Three bosons on a ring with a well

Three bosons (ħ = m = 1) move in the continuum on a ring of circumference 8, with −4 ≤ x ≤ 4, in the potential v(x) = −0.5χ[−0.25, 0.25], where χ is 1 on its interval and 0 elsewhere. They have the Gaussian repulsion w(r) = 0.5 exp(−r²) along the chord r = (8/π)|sin(πΔx/8)|. E is the lowest level without flux. What does a flux Φ of half a quantum do?

Bounds, including those on one-particle levels, are rounded outwards (lower ones down, upper ones up). Tabulated gaps come from the printed numbers.

The lowest one-particle levels are:
Φ | orbital | free wavenumber | energy to first order in v | certified at least
0 | 1 | 0 | 0 − 0.031 | −0.043
0 | 2, 3 | ±(1/4)π | 0.308 − 0.031 ± 0.030 | 0.247, 0.307
0 | 4, 5 | ±(1/2)π | 1.234 − 0.031 ± 0.028 | 1.176, 1.230
½ | 1, 2 | ±(1/8)π | 0.077 − 0.031 ± 0.031 | 0.003, 0.076
Dropping w gives E ≥ −3 × 0.043 = −0.129.

A preliminary trial state gives E ≤ 0.17. Bazley's inequality w ≥ P[P(w + c)⁻¹P]⁻¹P − c holds for any projection P and shift c > 0. If P keeps the orbital products with energy under the cutoff 0.17 + 3c, all others stay at or above 0.17, and a finite matrix gives the bound. Projected singly, the pairs in the orbitals (1,1,1), even or odd under exchange, would trade means for harmonic means:
pair | number | ⟨w⟩ | 1/⟨1/(w + 0.2)⟩ − 0.2
(1,1) even | 3 | 0.128 | 0.070
First order is about −0.129 + 3 × 0.128 ≈ 0.255. The cutoff 0.77 keeps seven states and gives 0.131. The best trial state's main configurations in the first eight orbitals have these uncertified weights.
orbitals | energy | in that matrix's lowest state | in the best trial state
(1,1,1) | −3 × 0.043 = −0.129 | 0.9177 | 0.8948
(1,1,2) | −2 × 0.043 + 0.247 = 0.161 | 0.0365 | 0.0462
(1,2,2) | −0.043 + 2 × 0.247 = 0.451 | 0.0255 | 0.0293
(1,3,3) | −0.043 + 2 × 0.307 = 0.571 | 0.0200 | 0.0252
(1,4,4) | −0.043 + 2 × 1.176 = 2.309 | left out | 0.0009
(1,5,5) | −0.043 + 2 × 1.230 = 2.417 | left out | 0.0008
(2,3,5) | 0.247 + 0.307 + 1.230 = 1.784 | left out | 0.0008
all others | – | 0.0003 | 0.0020

Rayleigh–Ritz gives upper bounds, and gaps are relative to w's effect, 0.298.
c | cutoff | states | lower | upper | gap | time
0.2 | 0.77 | 7 | 0.131 | 0.178 | 16% | 20 ms
0.7 | 2.27 | 22 | 0.158 | 0.175 | 5.7% | 20 ms
1.5 | 4.67 | 59 | 0.1681 | 0.1693 | 0.40% | 30 ms
3 | 9.17 | 154 | 0.168902 | 0.168962 | 0.020% | 30 ms
7 | 21.17 | 480 | 0.1689367 | 0.1689452 | 0.0029% | 0.10 s
So 0.1689367 ≤ E ≤ 0.1689452. Even without w, the enclosures of the orbital energies would leave a gap of 1.1×10⁻⁵. The trial state has ⟨Σw⟩ ≈ 0.240 and largest natural occupations 2.863, 0.079, 0.052, 0.003.

The same method encloses the other state.
state | bound without w | main orbitals and weight | lower | upper | minus E
lowest level at Φ = ½ | 0.009 | (1,1,2), 89% | 0.3899781 | 0.3899880 | [0.2210329, 0.2210513]
The flux raises the ground state by between 0.2210329 and 0.2210513.

Other repulsions give:
w | ground state at Φ = 0 | at Φ = ½ | shift
0.05 exp(−r²) | [−0.09064, −0.09062] | [0.06616, 0.06619] | [0.15678, 0.15683]
0.125 exp(−r²) | [−0.03911, −0.03909] | [0.14241, 0.14243] | [0.18150, 0.18154]
0.25 exp(−r²) | [0.03780, 0.03782] | [0.24917, 0.24919] | [0.21135, 0.21139]
0.75 exp(−r²) | [0.28045, 0.28047] | [0.50528, 0.50530] | [0.22481, 0.22485]